The ground-state spin of Cu₆Fe₃ as a triangle of triangles

Sites 1, 2, 4, 5, 7, 8 are Cu²⁺ (s = 1/2); sites 3, 6, 9 are Fe³⁺ (s = 5/2). H = Σ J Sᵢ·Sⱼ over 12 bonds (model values, cm⁻¹):
J = 100 on 1–2, 4–5, 7–8
J = 60 on 1–3, 2–3, 4–6, 5–6, 7–9, 8–9
J = 40 on 1–9, 3–4, 6–7
Without diagonalizing, which total spin from 1/2 to 21/2 has the least energy E(S)? M is the total Sᶻ.

Bounds are rounded outwards (lower ones down, upper ones up). Differences and the percentage come from the printed bounds.

Lieb–Mattis fails on the loop 1–2–3–1, with its 3 antiferromagnetic bonds. A best collinear state turns 3, 6, 9 down and frustrates 1–2, 4–5, 7–8, for an energy −675 + 2×75 = −525 and |M| = 9/2.

S(A) sums the spins on the sites A, and a ⊗ b → c gives the sizes of two spins and of their sum. In a coupled state Sᵢ acts as gᵢS(A) (projection theorem), with g = 1 at first. Joining A to B adds the energy K times the product S(A)·S(B), where K = Σ J gᵢgⱼ over the bonds between them:
  Align S(1,7) to 1: g = 1/2.
  S₅ with S₆, 1/2 ⊗ 5/2 → 2: product (6 − 0.75 − 8.75)/2 = −1.75, K = 60, energy −105; g scales by (0.75 − 1.75)/6 = −1/6 and 7/6.
  S₂ with S₃, 1/2 ⊗ 5/2 → 2: product (6 − 0.75 − 8.75)/2 = −1.75, K = 60, energy −105; g scales by (0.75 − 1.75)/6 = −1/6 and 7/6.
  S₈ with S₉, 1/2 ⊗ 5/2 → 2: product (6 − 0.75 − 8.75)/2 = −1.75, K = 60, energy −105; g scales by (0.75 − 1.75)/6 = −1/6 and 7/6.
  S(2,3) with S(5,6), 2 ⊗ 2 → 4: product (20 − 6 − 6)/2 = 4, K = 0, energy 0; g scales by 1/2 and 1/2.
  S(2,3,5,6) with S₄, 4 ⊗ 1/2 → 7/2: product (15.75 − 20 − 0.75)/2 = −2.5, K = 40×(7/12) + 100×(−1/12) + 60×(7/12) = 50, energy −125; g scales by (20 − 2.5)/15.75 = 10/9 and −1/9.
  S(2…6) with S(8,9), 7/2 ⊗ 2 → 11/2: product (35.75 − 15.75 − 6)/2 = 7, K = 0, energy 0; g scales by (15.75 + 7)/35.75 = 7/11 and 4/11.
  S(1,7) with S(2…6,8,9), 1 ⊗ 11/2 → 9/2: product (24.75 − 2 − 35.75)/2 = −6.5, K = 100×(−35/594)×(1/2) + 60×(245/594)×(1/2) + 40×(14/33)×(1/2) + 40×(245/594)×(1/2) + 100×(−2/33)×(1/2) + 60×(14/33)×(1/2) = 3550/99, energy −23075/99.
So min E ≤ −3×105 − 125 − 23075/99 = −66635/99, with S = 9/2. A matrix-product state certifies E(9/2) ≤ −687.59. Any sector with a lower bound above that is out.

Split H − 150M into solvable pieces, whose minima add up to a lower bound. M′ is a piece's own M:
  40 S₁·S(2,9) is least at 1/2 ⊗ 3 → 5/2: 40×(−2) = −80; likewise S₄·S(3,5) and S₇·S(6,8)
  30 S(1,2,3)² − 150M′ is least at spin 3/2: 30×3.75 − 150×(3/2) = −112.5; likewise S(4,5,6)² and S(7,8,9)²
Bonds in several pieces get their full J: 60 + 40 = 100 on 1–2 (and bonds equivalent by symmetry). The pieces' fields total 150 on every site. Subtract the squares' s(s+1) terms, 922.5. The sum is −3×80 − 3×112.5 − 922.5 = −1500, so at M = S, E(S) ≥ −1500 + 150S. That reaches −687.59 at S ≈ 5.42, and excludes S ≥ 11/2.

A moment bound minimizes ⟨H⟩ requiring only ⟨O†O⟩ ≥ 0 for spin polynomials O of a given degree (at degree 3, scalars and vectors on connected sites), and that S² acts as S(S+1) in the moments used. Optimality adds two facts about a sector's lowest state: ⟨[H, Sᵢ·Sⱼ×Sₖ]⟩ = 0, and ⟨[O, [H, O]]⟩ ≥ 0 for O = Σ c Sᵢ·Sⱼ. Certified bounds on E(S) (costs are for S = 9/2), with a dash where one wasn't run:
S | multiplets | degree 1 (12 moments, <0.1 s) ≥ | degree 2 (167, <0.1 s) ≥ | + optimality (167, 0.3 s) ≥ | + degree 3 (459, 0.9 s) ≥ | trial ≤
1/2 | 125 | −833.40 | −566.14 | – | – | –
3/2 | 232 | −894.33 | −589.07 | – | – | –
5/2 | 294 | −957.99 | −618.76 | – | – | –
7/2 | 296 | −1001.02 | −652.38 | −651.68 | −651.03 | −648.55
9/2 | 253 | −962.44 | −688.32 | −687.95 | −687.64 | −687.59
11/2 | 192 | −890.69 | −581.95 | −579.51 | −571.85 | −570.25
The spins not listed are already excluded.

Degree 1 removes none; degree 2 removes S = 1/2 to 7/2. E(9/2) is enclosed to 0.05 cm⁻¹ (0.0073% of 687.59). So the ground state has S = 9/2, as the collinear state suggests. The lowest level of another spin lies between −651.03 + 687.59 = 36.56 and −648.55 + 687.64 = 39.09 cm⁻¹ higher.

Uncertified mean ⟨Sᶻᵢ⟩ at M = S = 9/2 in the last relaxation (trial state in brackets): −0.39 (−0.39) on {1,4,7}, −0.31 (−0.31) on {2,5,8}, 2.20 (2.20) on {3,6,9}.